Levels of the one-dimensional well 1/(1 + x⁴)², from integrals of the potential

On the whole line, H = −d²/dx² − g v(x), with v = 1/(1 + x⁴)². Write its levels as −κ², with κ₁ > κ₂ > …. Bound κ₁ for g = 0.4, 1.5, 3.3, 6, 12 and 30, using only integrals of v and its derivatives. Relative errors are in brackets.

Bounds are rounded outwards (lower ones down, upper ones up). Percentages come from the printed numbers.

The Faddeev–Zakharov trace identities say that Σκ = I₁ + m₀, Σκ³ = I₃ − 3m₂, Σκ⁵ = I₅ + 5m₄ and Σκ⁷ = I₇ − 7m₆. The I are the Korteweg–de Vries integrals below, and mₙ = −∫₀^∞ kⁿ ln|t(k)| dk/π, where t is the transmission amplitude. Since |t| ≤ 1, the mₙ are moments of a positive measure, and dropping them gives bounds that alternate in direction.

Here v′ = −8x³/(1 + x⁴)³ and v″ = 24x²(3x⁴ − 1)/(1 + x⁴)⁴. Over the whole line, and enclosed in interval arithmetic,
∫v ≈ 1.666081
∫v² ≈ 1.336336
∫v³ ≈ 1.190174
∫v⁴ ≈ 1.0998484
∫v′² ≈ 2.03053634
∫vv′² ≈ 1.0787224
∫v″² ≈ 14.60424

I₁ = (1/4)∫gv ≈ 0.4165203g
I₃ = (3/16)∫g²v² ≈ 0.2505630g²
I₅ = (5/32)∫(g³v³ − g²v′²/2) ≈ 0.1859647g³ − 0.1586357g²
I₇ = (35/256)∫(g⁴v⁴ − 2g³vv′² + g²v″²/5) ≈ 0.1503699g⁴ − 0.2949632g³ + 0.3993347g²

For g ≤ 3.3 there is exactly one level: I₁ > 0 requires one, a wall at x = 0 removes at most one, and a validated node count finds none on either side of it. So κ₁ lies above I₁ and I₅^(1/5) (if I₅ > 0), and below I₃^(1/3) and I₇^(1/7). Cauchy–Schwarz does better: m₂² ≤ m₀m₄ raises the lower bound, and m₄² ≤ m₂m₆ lowers the upper one. Errors are measured from the middle of the node count's interval.
- g = 0.4: the four integrals are about 0.166608, 0.0400901, −0.0134800 and 0.0488654. So κ₁ is above 0.166 (41%), and below 0.343 (22%) and 0.650 (132%). Cauchy–Schwarz leaves 0.206 (27%) to 0.327 (17%), and node counting gives 0.2806 < κ₁ < 0.2807.
- g = 1.5: the four integrals are about 0.624780, 0.563767, 0.270701 and 0.664250. So κ₁ is above 0.624 (22%) and 0.770 (4.3%), and below 0.827 (2.7%) and 0.944 (17%). Cauchy–Schwarz leaves 0.783 (2.7%) to 0.818 (1.6%), and node counting gives 0.8049 < κ₁ < 0.8050.
- g = 3.3: the four integrals are about 1.37452, 2.72863, 4.95547 and 11.5813. So κ₁ is above 1.374 (1.2%) and 1.377 (0.94%), and below 1.3974 (0.52%) and 1.419 (2.1%). Cauchy–Schwarz leaves 1.3867 (0.25%) to 1.3912 (0.077%), and node counting gives 1.39013 < κ₁ < 1.39014.

With any number of levels, κ₁³ ≤ I₃, κ₁⁷ ≤ I₇ and κ₁² ≥ I₅/I₃. If κ₁³ has to exceed I₃/2, then κ₁⁵ + (I₃ − κ₁³)^(5/3) ≥ I₅ is stronger.
- g = 6: the four integrals are about 2.49912, 9.02027, 34.4575 and 145.543. So κ₁ is below 2.082 (2.4%) and 2.0371 (0.22%), and above 1.954 (3.9%) and 2.022 (0.52%). As I₁ exceeds the best upper bound, there are at least two levels. Node counting gives 2.03258 < κ₁ < 2.03259, and numerically κ ≈ 2.033 and 0.7510, whose cubes make up 98% of I₃.
- g = 12: the four integrals are about 4.99824, 36.0811, 298.503 and 2665.88. So κ₁ is below 3.31 (7.8%) and 3.087 (0.58%), and above 2.87 (6.5%) and 3.0673 (0.058%). As I₁ exceeds the best upper bound, there are at least two levels. Node counting gives 3.06908 < κ₁ < 3.06909, and numerically κ ≈ 3.069, 1.926 and 0.01359, whose cubes make up 99.9% of I₃.
- g = 30: the four integrals are about 12.4956, 225.507, 4878.27 and 114195. So κ₁ is below 6.09 (19%) and 5.28 (3.1%), and above 4.65 (9.2%). As I₁ exceeds twice the best upper bound, there are at least three levels. Node counting gives 5.120 < κ₁ < 5.121, and numerically κ ≈ 5.121, 4.140, 2.694 and 0.8121, whose cubes make up 99.9% of I₃.